The one-dimensional soft-Coulomb model of H₂

Two electrons on a continuous line repel by w(r) = 1/√(r² + 2.25), in atomic units. Fixed nuclei of charges 1 and 1 at x = −1 and 1 attract each with v(x) = −1/√((x + 1)² + 2.25) − 1/√((x − 1)² + 2.25). E is the lowest singlet. Nuclear repulsion is not included.

Bounds, including those on v and orbital energies, are rounded outwards (lower ones down, upper ones up). Gaps come from the printed numbers.

Cutting the line at ±10 with Neumann conditions can only lower E, and v ≥ −0.200 outside. With one or two electrons out there, their repulsion dropped and the rest bounded as below, the energy is at least −0.945 − 0.200 = −1.145 or −2 × 0.200 = −0.400. So a lower bound for |x| < 10 holds on the whole line, up to −1.145.

At the nuclei, v(1) = −1/√6.25 − 2/3 = −1.067. Inside the cuts, orbitals 1 to 7 have energies of at least −0.945, −0.623, −0.395, −0.279, −0.212, −0.142, −0.028. Dropping w gives E ≥ −2 × 0.945 = −1.890.

A preliminary trial state gives E ≤ −1.41. Bazley's inequality w ≥ P[P(w + c)⁻¹P]⁻¹P − c holds for any projection P and shift c > 0. If P keeps the orbital products with energy under the cutoff −1.41 + c, all others stay at or above −1.41, and a finite matrix gives the bound. For the orbitals (1,1) alone, ⟨w⟩ ≈ 0.503 would become 1/1.607 − 0.15 ≈ 0.472 at c = 0.15. The cutoff −1.26 keeps (1,1), (1,2) and (1,3), where 1/(w + 0.15) ≈ [[1.607, 0, −0.242], [0, 1.691, 0], [−0.242, 0, 2.371]]. From unrounded entries and orbital energies, H becomes [[−1.408, 0, 0.065], [0, −1.126, 0], [0.065, 0, −1.061]], which gives −1.420. The best trial state's main configurations in the first eight orbitals have these uncertified weights.
orbitals | energy | in that matrix's lowest state | in the best trial state (hard-wall orbitals)
(1,1) | −2 × 0.945 = −1.890 | 0.9685 | 0.9381
(1,3) | −0.945 − 0.395 = −1.340 | 0.0315 | 0.0355
(2,2) | −2 × 0.623 = −1.246 | left out | 0.0234
(1,5) | −0.945 − 0.212 = −1.157 | left out | 0.0016
(2,4) | −0.623 − 0.279 = −0.902 | left out | 0.0006
(1,7) | −0.945 − 0.028 = −0.973 | left out | 0.0003
all others | – | under 0.0005 | 0.0005

Rayleigh–Ritz with walls at ±10 gives upper bounds, and gaps are relative to w's effect, 0.473.
c | cutoff | Neumann states | lower | upper | gap | time
0.15 | −1.26 | 3 | −1.420 | −1.400 | 4.2% | 40 ms
0.5 | −0.91 | 9 | −1.4173 | −1.4150 | 0.49% | 50 ms
1 | −0.41 | 26 | −1.41679 | −1.41630 | 0.10% | 50 ms
3 | 1.59 | 96 | −1.416650 | −1.416628 | 0.0047% | 70 ms
10 | 8.59 | 331 | −1.4166450 | −1.4166408 | 0.00089% | 0.21 s
So −1.4166450 ≤ E ≤ −1.4166408. Removing one electron leaves H₂⁺ in [−0.94500, −0.94499], costing 0.4716408 to 0.4716550.

Moving the two nuclei gives:
distance | nuclear repulsion | that plus E
1 | w(1) = 0.5547 | [−0.96739, −0.96737]
1.5 | w(1.5) = 0.4714 | [−1.00230, −1.00228]
2 | w(2) = 0.4000 | [−1.0166450, −1.0166408]
2.5 | w(2.5) = 0.3430 | [−1.01452, −1.01451]
3.5 | w(3.5) = 0.2626 | [−0.98922, −0.98921]
So along this path the total has a local minimum between 1.5 and 2.5.